Bounds on the magnetization curve of the spin-1/2 Heisenberg antiferromagnet on the frustrated bilayer triangular lattice, J = (1, 1, 1)

Spins 1/2 sit on the infinite frustrated bilayer triangular lattice. Its 2D cell has two sites (A1, A2), and A1(1,0) is A1 shifted by (1,0) cells. Each cell's 13 bonds form three symmetry classes:
class 1, J₁ = 1: A1–A1(1,0), A1–A1(0,1), A1–A1(1,−1), A2–A2(1,0), A2–A2(0,1), A2–A2(1,−1) (in a layer, making separate nets)
class 2, J₂ = 1: A1–A2 (rungs, making dimers)
class 3, J₃ = 1: A1–A2(1,0), A1–A2(−1,0), A1–A2(0,1), A1–A2(0,−1), A1–A2(1,−1), A1–A2(−1,1) (diagonals between the layers, making a connected net)
H = Σ J Sᵢ·Sⱼ − h Σ Sᶻᵢ counts each bond once, with ħ = 1. Bound the ground-state energy per site e at every h ≥ 0, and the field h* at which all spins become polarized.

Decimal bounds and ranges are rounded outwards (lower ends down, upper ends up). Gaps come from the rounded bounds.

Let c₁, c₂, c₃ be the mean of ⟨S·S⟩ over each class, and m that of ⟨Sᶻ⟩. Then e = 3c₁ + (1/2)c₂ + 3c₃ − hm. A piece with total spin T has Tᶻ ≤ T, so any rising line under its levels, plotted against T, is an operator inequality in Tᶻ. Averaged over the piece's symmetry copies, it holds for these means in any state. S₁, S₂, … are a piece's spins as listed, and a sum of spins shares its letter with its quantum number.

The bond A1–A1(1,0) has levels −3/4, 1/4 at T = 0, 1, so c₁ ≥ max[−3/4, 2m − 3/4].
The bond A1–A2 likewise gives c₂ ≥ max[−3/4, 2m − 3/4].
The bond A1–A2(1,0) likewise gives c₃ ≥ max[−3/4, 2m − 3/4].
(a) On the complete multipartite graph of 1 + 1 + 1 + 1 + 3 sites {A1(1,0), A1(0,1), A2(1,0), A2(0,1), A1, A2, A1(1,1)}, K = S₅+S₆+S₇ and T = S₁+S₂+S₃+S₄+K give (the sum of all pairs' products among S₁, S₂, S₃, S₄, K) = (1/2)T(T+1) − (1/2)K(K+1) − 3/2. Its lowest level for each T is −3, −3/2, 1, 9/2 at T = 1/2, 3/2, 5/2, 7/2, and Tᶻ averages to 7m. So
  8c₁ + 2c₂ + 8c₃ ≥ max[−3, (21/2)m − 15/4, (35/2)m − 21/4, (49/2)m − 31/4].

Minimizing e under these, with c₁ ≤ 1/4, c₂ ≤ 1/4, c₃ ≤ 1/4 and |m| ≤ 1/2, gives a broken line:
h | optimal c₁, c₂, c₃ | optimal m | e ≥
0 to 63/16 | 19/112, 1/4, −17/28 | 1/14 | −19/16 − (1/14)h
63/16 to 105/16 | 1/14, 1/4, −9/28 | 3/14 | −5/8 − (3/14)h
105/16 to 147/16 | 11/112, 1/4, −1/28 | 5/14 | 5/16 − (5/14)h
above 147/16 | 1/4, 1/4, 1/4 | 1/2 | 13/8 − (1/2)h
As e is concave in h, and its slope is at least −1/2, only the corners need proof, each by a positive combination of the inequalities:
  h = 0: e = (1/4)(−c₂) + (3/4)(4c₁ + c₂ + 4c₃) ≥ −1/16 − 9/8 = −19/16
  h = 63/16: e = (1/4)(−c₂) + (3/16)(16c₁ + 4c₂ + 16c₃ − 21m) ≥ −1/16 − 45/32 = −47/32
  h = 105/16: e = (1/4)(−c₂) + (3/16)(16c₁ + 4c₂ + 16c₃ − 35m) ≥ −1/16 − 63/32 = −65/32
  h = 147/16: e = (1/4)(−c₂) + (3/16)(16c₁ + 4c₂ + 16c₃ − 49m) ≥ −1/16 − 93/32 = −95/32

Trial states give upper bounds. In the cone state the spins have azimuth 0° at A1, 0° at A2, advancing by 120° and 240° per cell along the axes, and one polar angle θ. So e ≤ −(5/8) sin²θ + (13/8) cos²θ − (1/2)h cos θ, which is least at cos θ = (1/9)h, up to 1.
State 1 has all spins up: c₁ = 1/4, c₂ = 1/4, c₃ = 1/4 and m = 1/2, so e ≤ 13/8 − (1/2)h.

The pieces are added one at a time below. Gaps are relative to 0.625, the size of the trial energy at h = 0. The last column is what the inequalities allow once e is at most the trial energy, before that is rounded.
h | e ≥ from bonds | with (a) | e ≤ | gap | m over its saturated value
0 | −4.875 | −1.188 | −0.625 (cone) | 90% | ≤ 0.43
2 | −4.875 | −1.331 | −0.736 (cone) | 95% | ≤ 0.57
4 | −4.875 | −1.483 | −1.069 (cone) | 66% | ≤ 0.74
6 | −4.875 | −1.911 | −1.625 (cone) | 46% | 0.15 to 0.85
8 | −4.875 | −2.545 | −2.402 (cone) | 23% | 0.51 to 0.96

Above h = 147/16 the lower bound equals the polarized state's energy, so h* ≤ 147/16. The cone is lower than that state up to h = 9. So 9.000 ≤ h* ≤ 9.188.